The scattering length of the finite-range potential 1 − r⁶ in the s wave, bounded by its Born series

In the continuum in three dimensions, H = −∇² + g v(r) (ħ = 1, mass ½), with v(r) = 1 − r⁶ for r < 1 and v = 0 beyond. At zero energy and ℓ = 0 the radial function R approaches 1 − a/r. How tightly do N Born terms confine a at g = 40 and g = −1.9, and what changes with ℓ = 1?

Bounds are rounded outwards (lower ones down, upper ones up), as is the limit on the eigenvalues x, but coefficients in formulas go to the nearest. Percentages, except shares of μ, come from the printed numbers.

Expand R = Σ(−g)ⁿfₙ from the free solution f₀ = 1. Later orders are bounded and solve −fₙ₊₁″ − 2fₙ₊₁′/r = v fₙ with fₙ₊₁′(1) = −fₙ₊₁(1). Then a = m₀g − m₁g² + m₂g³ − …, with mₙ = fₙ₊₁(1).

v f₀ = 1 − r⁶
f₁ = 3/8 − r²/6 + r⁸/72
m₀ = 2/9 ≈ 0.2222222
v f₁ = 3/8 − r²/6 − 3r⁶/8 + 13r⁸/72 − r¹⁴/72
f₂ = 223/1920 − r²/16 + r⁴/120 + r⁸/192 − 13r¹⁰/7920 + r¹⁶/19584
m₁ = 184/2805 ≈ 0.06559715
v f₂ = 223/1920 − r²/16 + r⁴/120 − 223r⁶/1920 + 13r⁸/192 − 79r¹⁰/7920 − r¹⁴/192 + 1823r¹⁶/1077120 − r²²/19584
f₃ = 2716247/77552640 − 223r²/11520 + r⁴/320 − r⁶/5040 + 223r⁸/138240 − 13r¹⁰/21120 + 79r¹²/1235520 + r¹⁶/52224 − 1823r¹⁸/368375040 + r²⁴/11750400
m₂ = 4292696/218243025 ≈ 0.01966934
m₃ ≈ 0.005906933, m₄ ≈ 0.001774221, m₅ ≈ 0.0005329193, m₆ ≈ 0.0001600724

These are moments of a positive measure μ on the eigenvalues x of the Birman–Schwinger kernel K = √v (−∇²)⁻¹ √v, and a = ∫ g dμ/(1 + gx). Here Tr K = 3/8 = 0.375, which exceeds each x, so 0 < x < 1/2.6. For g > −2.6, Jensen's inequality for dμ shows that (2g/9)/(1 + 276g/935) is below a for repulsion and above it for attraction. For x dμ it gives a ≤ 2g/9 − (184g²/2805)/(1 + 0.299851g). For (1 − 2.6x)dμ, whose mean is (m₁ − 2.6m₂)/(m₀ − 2.6m₁) ≈ 0.279794, it gives a ≥ 0.189589g/(1 + 0.279794g) + 0.0326332g/(1 + 5g/13). With m₀m₂ − m₁² ≈ 0.000067978, m₀m₃ − m₁m₂ ≈ 0.000022399 and m₁m₃ − m₂² ≈ 5.9505×10⁻⁷, the two-point Gauss rule sharpens the first formula to (2g/9 + 0.00762611g²)/(1 + 0.329505g + 0.00875353g²). Decimals are shown rounded, while these formulas, the Born sums and the bounds use unrounded ones. The tables use such rules for N moments, fixing nodes at the ends of the range as needed (Radau, Lobatto), and gaps are relative to a as found by direct integration.

At g = 40 the series diverges, its radius being below m₀/m₁ ≈ 3.388:
N | Born sum | lower | upper | gap
1 | 8.889 | 0.542 | 8.89 | 1110%
2 | −96.07 | 0.694 | 2.49 | 239%
3 | 1163 | 0.701 | 0.812 | 15%
4 | −13960 | 0.7482 | 0.804 | 7.4%
5 | 167700 | 0.7485 | 0.7525 | 0.53%
6 | −2015000 | 0.751310 | 0.75235 | 0.14%
7 | 2.421×10⁷ | 0.751315 | 0.751388 | 0.0097%
Direct integration (uncertified) gives 0.751376, so the upper bound has 94% of the slack at N = 4. The hard sphere's a ≤ 1 beats the upper bound up to N = 2.

At g = −1.9 the sector has no bound state, since 1.9 < 2.6:
N | Born sum | lower | upper | gap
1 | −0.4222 | −1.569 | −0.422 | 118%
2 | −0.6590 | −1.302 | −0.961 | 35%
3 | −0.7939 | −1.000 | −0.97256 | 2.8%
4 | −0.8709 | −0.9750 | −0.9732471 | 0.18%
5 | −0.9149 | −0.973267 | −0.97325238 | 0.0015%
Direct integration (uncertified) gives −0.97325249, so the four-term sum misses by 11% and the Gauss rule by 0.00055%.

With ℓ = 1, R approaches r − a/r², R/r = Σ(−g)ⁿfₙ, f₀ = 1 and −fₙ₊₁″ − 4fₙ₊₁′/r = v fₙ with fₙ₊₁′(1) = −3fₙ₊₁(1):
v f₀ = 1 − r⁶
f₁ = 1/8 − r²/10 + r⁸/88
m₀ = 2/55 ≈ 0.03636364
v f₁ = 1/8 − r²/10 − r⁶/8 + 49r⁸/440 − r¹⁴/88
f₂ = 379/35200 − r²/80 + r⁴/280 + r⁸/704 − 49r¹⁰/57200 + r¹⁶/26752
m₁ = 232/95095 ≈ 0.002439666
m₂ = 372616/2118241125, m₃ ≈ 0.00001287361
Now Tr K = 1/8 = 0.125 and Tr K² = 13/2200 ≈ 0.0059091, so 0 < x < 1/13. For g > −13, 0.00811921g/(1 + 0.0328871g) + 0.0282444g/(1 + g/13) ≤ a ≤ 2g/55 − (232g²/95095)/(1 + 46577g/645975). At g = 40 that is 0.417 ≤ a ≤ 0.450, around the integrated 0.4305, a gap of 7.7% instead of 15%. The Gauss rule (2g/55 + 0.000747325g²)/(1 + 0.0876422g + 0.00104251g²) gives a ≥ 0.4292. Numerically, the largest x is 1/13.60 instead of 1/3.329, and its share of μ 89% instead of 98%.